Diamagnetism and the Landau bound combined

(a) A particle in the plane has H = Π² + V, where Π = p − A and ħ = 2m = 1. The field curl A is B = 6r², and V = r/2. Enclose its lowest energy E₀ over all angular momenta.
(b) As in (a), with V = r.

Bounds are rounded outwards (lower ones down, upper ones up). Gaps and percentages come from the rounded numbers as printed.

(a) As [Π₁, Π₂] = iB, Π² − B is a square. By the diamagnetic inequality also Π² ≥ div W − W² for any radial field W, with div W = W′ + W/r. Mixing them in shares θ and 1 − θ gives H ≥ U = V + θB + (1 − θ)(div W − W²).

θ = 1 has U = 6r² + r/2, and so E₀ ≥ 0.

θ = 0 with W = 1/2 has
  U = r/2 + (1/(2r) − 1/4) = r/2 − 1/4 + 1/(2r)
  r(U − 3/4) = r²/2 − r + 1/2 = (1/2)(r − 1)² ≥ 0
so E₀ ≥ 3/4 = 0.75.

θ = 1/2 with W = 12r/5 + 1/5 has
  U = r/2 + (1/2)·6r² + (1/2)(−144r²/25 − 24r/25 + 119/25 + 1/(5r)) = 3r²/25 + r/50 + 119/50 + 1/(10r)
  r(U − 77/30) = 3r³/25 + r²/50 − 14r/75 + 1/10 = (r − 2/3)²(3r/25 + 9/50) + 1/50 ≥ 0
so E₀ ≥ 77/30 > 2.56.

Upper bound. Take A azimuthal, of size 3r³/2. Radial states see the potential 9r⁶/4 + r/2. The state ψ = e^(−a²r²/2) has ⟨rⁿ⁺²⟩/⟨rⁿ⟩ = (n + 2)/(2a²) and ⟨r⟩ = √π/(2a), and kinetic energy a². So ⟨H⟩ = a² + 27/(2a⁶) + √π/(4a), which has a minimum near a = 1.60, and a = 3/2 gives E₀ ≤ 9/4 + 32/27 + √π/6 = 371/108 + √π/6 < 3.74.

So 2.56 ≤ E₀ ≤ 3.74, a gap of 37% of ⟨Π²⟩ (3.20). Numerically (uncertified) E₀ ≈ 3.492. On the same scale the lower bounds 0.00, 0.75 and 2.56 miss it by 109%, 86% and 29%, and the upper by 7.8%.

(b) θ = 1 has U = 6r² + r, and so E₀ ≥ 0.

θ = 0 with W = 1 has
  U = r + (1/r − 1) = r − 1 + 1/r
  r(U − 1) = r² − 2r + 1 = (r − 1)² ≥ 0
so E₀ ≥ 1.

θ = 1/2 with W = 7r/3 + 1/6 has
  U = r + (1/2)·6r² + (1/2)(−49r²/9 − 7r/9 + 167/36 + 1/(6r)) = 5r²/18 + 11r/18 + 167/72 + 1/(12r)
  r(U − 11/4) = 5r³/18 + 11r²/18 − 31r/72 + 1/12 = (r − 3/10)²(5r/18 + 7/9) + r/90 + 1/75 ≥ 0
so E₀ ≥ 11/4 = 2.75.

Upper bound. Take A azimuthal, of size 3r³/2. Radial states see the potential 9r⁶/4 + r. The state ψ = e^(−a²r²/2) has ⟨rⁿ⁺²⟩/⟨rⁿ⟩ = (n + 2)/(2a²) and ⟨r⟩ = √π/(2a), and kinetic energy a². So ⟨H⟩ = a² + 27/(2a⁶) + √π/(2a), which has a minimum near a = 1.61, and a = 5/3 gives E₀ ≤ 25/9 + 19683/31250 + 3√π/10 < 3.94.

So 2.75 ≤ E₀ ≤ 3.94, a gap of 37% of ⟨Π²⟩ (3.20). Numerically (uncertified) E₀ ≈ 3.784. On the same scale the lower bounds 0.00, 1.00 and 2.75 miss it by 118%, 87% and 32%, and the upper by 4.9%.